Closed walks for free fermions on a graph of six sites and twelve bonds

Each site has one fermion mode, and the number of particles is free. Enclose the lowest eigenvalue E₀ of
  (a) H = (−c₁†c₂ − c₁†c₃ − c₁†c₄ + c₂†c₃ + c₂†c₄ − c₂†c₅ − c₂†c₆ + c₃†c₄ − c₃†c₅ − c₃†c₆ − c₄†c₅ − c₄†c₆ + h.c.) + c₁†c₁ − c₂†c₂ − c₃†c₃ − c₄†c₄ + c₅†c₅ + c₆†c₆
  (b) H = (−3c₁†c₂ − 3c₁†c₃ − 3c₁†c₄ − c₂†c₃ − c₂†c₄ − 3c₂†c₅ − 3c₂†c₆ − c₃†c₄ − 3c₃†c₅ − 3c₃†c₆ − 3c₄†c₅ − 3c₄†c₆ + h.c.) + c₁†c₁ + c₂†c₂ + c₃†c₃ + c₄†c₄ + c₅†c₅ + c₆†c₆
  (c) H = (−c₁†c₂ − c₁†c₃ − c₁†c₄ − c₂†c₃ − c₂†c₄ − c₂†c₅ − c₂†c₆ − c₃†c₄ − c₃†c₅ − c₃†c₆ − c₄†c₅ − c₄†c₆ + h.c.) + c₁†c₁ + 2c₂†c₂ + 2c₃†c₃ + 2c₄†c₄ + c₅†c₅ + c₆†c₆
  (d) H = (−c₁†c₂ − c₁†c₃ − c₁†c₄ − c₂†c₃ − c₂†c₄ − c₂†c₅ − c₂†c₆ − c₃†c₄ − c₃†c₅ − c₃†c₆ − c₄†c₅ − c₄†c₆ + h.c.) + 2c₂†c₂ + 2c₃†c₃ + 2c₄†c₄

Bounds, including intermediate ones, are rounded outwards (lower ones down, upper ones up). Percentages come from the rounded numbers as printed.

(a) Let T be the one-particle matrix. Filling its negative levels gives E₀ = (tr T − S)/2, with S = tr |T|. S is bounded through the traces of powers of T, which are sums over closed walks. Here tr T = 0. Applied to each site's unit vector, T, T² and T³ give
  site 1 (and 5, 6, in another order): (1, −1, −1, −1, 0, 0), (4, −2, −2, −2, 3, 3), (10, −12, −12, −12, 9, 9)
  site 2 (and 3, 4): (−1, −1, 1, 1, −1, −1), (−2, 6, 2, 2, −2, −2), (−12, 4, 12, 12, −12, −12)
Their squared norms add up to tr T² = 3·4 + 3·6 = 30, tr T⁴ = 3·46 + 3·56 = 306 and tr T⁶ = 3·694 + 3·736 = 4290. By Hölder's inequality, √((tr T²)³/tr T⁴) ≤ S ≤ √(n tr T²) for n sites. That is √(30³/306) ≤ S ≤ √(6·30), or 9.3933 ≤ S ≤ 13.4165.

By the rows' sums of absolute values, every level has a size x between 0 and 6. Sum over the levels a polynomial that is nonnegative there, and whose only odd power is x:
  (x − 2)²(6 − x)(x + 10) = −x⁴ + 72x² − 256x + 240, so S ≤ (−306 + 72·30 + 240·6)/256 = 1647/128 ≤ 12.8672
  (x² − 6x + 7)²(x² + 12x + 43) = x⁶ − 51x⁴ + 1191x² − 3024x + 2107, so S ≤ (4290 − 51·306 + 1191·30 + 2107·6)/3024 = 772/63 ≤ 12.2540
  x(x − 3)²(6 − x)(2x² + 24x + 81) = −2x⁶ + 117x⁴ − 2349x² + 4374x, so S ≥ (2·4290 − 117·306 + 2349·30)/4374 = 7208/729 ≥ 9.8875
Finally, E₀ = −S/2.

Hence −6.1270 ≤ E₀ ≤ −4.9437, a gap of 24% of the upper bound's depth below the spectrum's mean (at 0). Numerically (uncertified) E₀ ≈ −6.0000, so the upper bound has 89% of the slack.

(b) Here tr T = 6. Applied to each site's unit vector, T, T² and T³ give
  site 1 (and 5, 6): (1, −3, −3, −3, 0, 0), (28, 0, 0, 0, 27, 27), (28, −246, −246, −246, 27, 27)
  site 2 (and 3, 4): (−3, 1, −1, −1, −3, −3), (0, 30, 26, 26, 0, 0), (−246, −22, −30, −30, −246, −246)
So tr T² = 3·28 + 3·30 = 174, tr T⁴ = 3·2242 + 3·2252 = 13482 and tr T⁶ = 3·183790 + 3·183832 = 1102866. By Hölder's inequality, √(174³/13482) ≤ S ≤ √(6·174), or 19.7672 ≤ S ≤ 32.3110.

Now x ≤ 12:
  (x − 4)²(12 − x)(x + 20) = −x⁴ + 288x² − 2048x + 3840, so S ≤ (−13482 + 288·174 + 3840·6)/2048 ≤ 29.1358
  (x² − 11x + 16)²(x² + 22x + 137) = x⁶ − 194x⁴ + 13473x² − 42592x + 35072, so S ≤ (1102866 − 194·13482 + 13473·174 + 35072·6)/42592 ≤ 24.4669
Finally, E₀ = (6 − S)/2.

Hence −9.2335 ≤ E₀ ≤ −6.8836, a gap of 24% of the upper bound's depth below the spectrum's mean (at 3). Numerically E₀ ≈ −9.0554, so the upper bound has 92% of the slack.

(c) Here tr T = 9. Applied to each site's unit vector, T, T² and T³ give
  site 1 (and 5, 6): (1, −1, −1, −1, 0, 0), (4, −1, −1, −1, 3, 3), (7, −10, −10, −10, 6, 6)
  site 2 (and 3, 4): (−1, 2, −1, −1, −1, −1), (−1, 9, 0, 0, −1, −1), (−10, 21, −6, −6, −10, −10)
So tr T² = 3·4 + 3·9 = 39, tr T⁴ = 3·37 + 3·84 = 363 and tr T⁶ = 3·421 + 3·813 = 3702. By Hölder's inequality, √(39³/363) ≤ S ≤ √(6·39), or 12.7833 ≤ S ≤ 15.2971.

Now x ≤ 7:
  (2x − 5)²(7 − x)(x + 12) = −4x⁴ + 411x² − 1805x + 2100, so S ≤ (−4·363 + 411·39 + 2100·6)/1805 ≤ 15.0566
  (x² − 5x + 5)²(x² + 10x + 30) = x⁶ − 35x⁴ + 575x² − 1250x + 750, so S ≤ (3702 − 35·363 + 575·39 + 750·6)/1250 = 14.3376
  x(x − 3)²(7 − x)(13x² + 169x + 600) = −13x⁶ + 934x⁴ − 19953x² + 37800x, so S ≥ (13·3702 − 934·363 + 19953·39)/37800 ≥ 12.8902
Finally, E₀ = (9 − S)/2.

Hence −2.6688 ≤ E₀ ≤ −1.9451, a gap of 11% of the upper bound's depth below the spectrum's mean (at 9/2). Numerically E₀ ≈ −2.5414, so the upper bound has 82% of the slack.

(d) Here tr T = 6. Applied to each site's unit vector, T, T² and T³ give
  site 1 (and 5, 6): (0, −1, −1, −1, 0, 0), (3, 0, 0, 0, 3, 3), (0, −9, −9, −9, 0, 0)
  site 2 (and 3, 4): (−1, 2, −1, −1, −1, −1), (0, 9, 0, 0, 0, 0), (−9, 18, −9, −9, −9, −9)
So tr T² = 3·3 + 3·9 = 36, tr T⁴ = 3·27 + 3·81 = 324 and tr T⁶ = 3·243 + 3·729 = 2916. By Hölder's inequality, √(36³/324) ≤ S ≤ √(6·36), or 12 ≤ S ≤ 14.6970.

Now x ≤ 7:
  (2x − 5)²(7 − x)(x + 12) = −4x⁴ + 411x² − 1805x + 2100, so S ≤ (−4·324 + 411·36 + 2100·6)/1805 = 5220/361 ≤ 14.4599
  (2x² − 6x + 1)²(2x² + 12x + 19) = 8x⁶ − 132x⁴ + 618x² − 216x + 19, so S ≤ (8·2916 − 132·324 + 618·36 + 19·6)/216 = 487/36 ≤ 13.5278
Finally, E₀ = (6 − S)/2.

Hence −3.7639 ≤ E₀ ≤ −3, a gap of 13% of the upper bound's depth below the spectrum's mean (at 3). Numerically E₀ ≈ −3.0000, so the lower bound has all of the slack.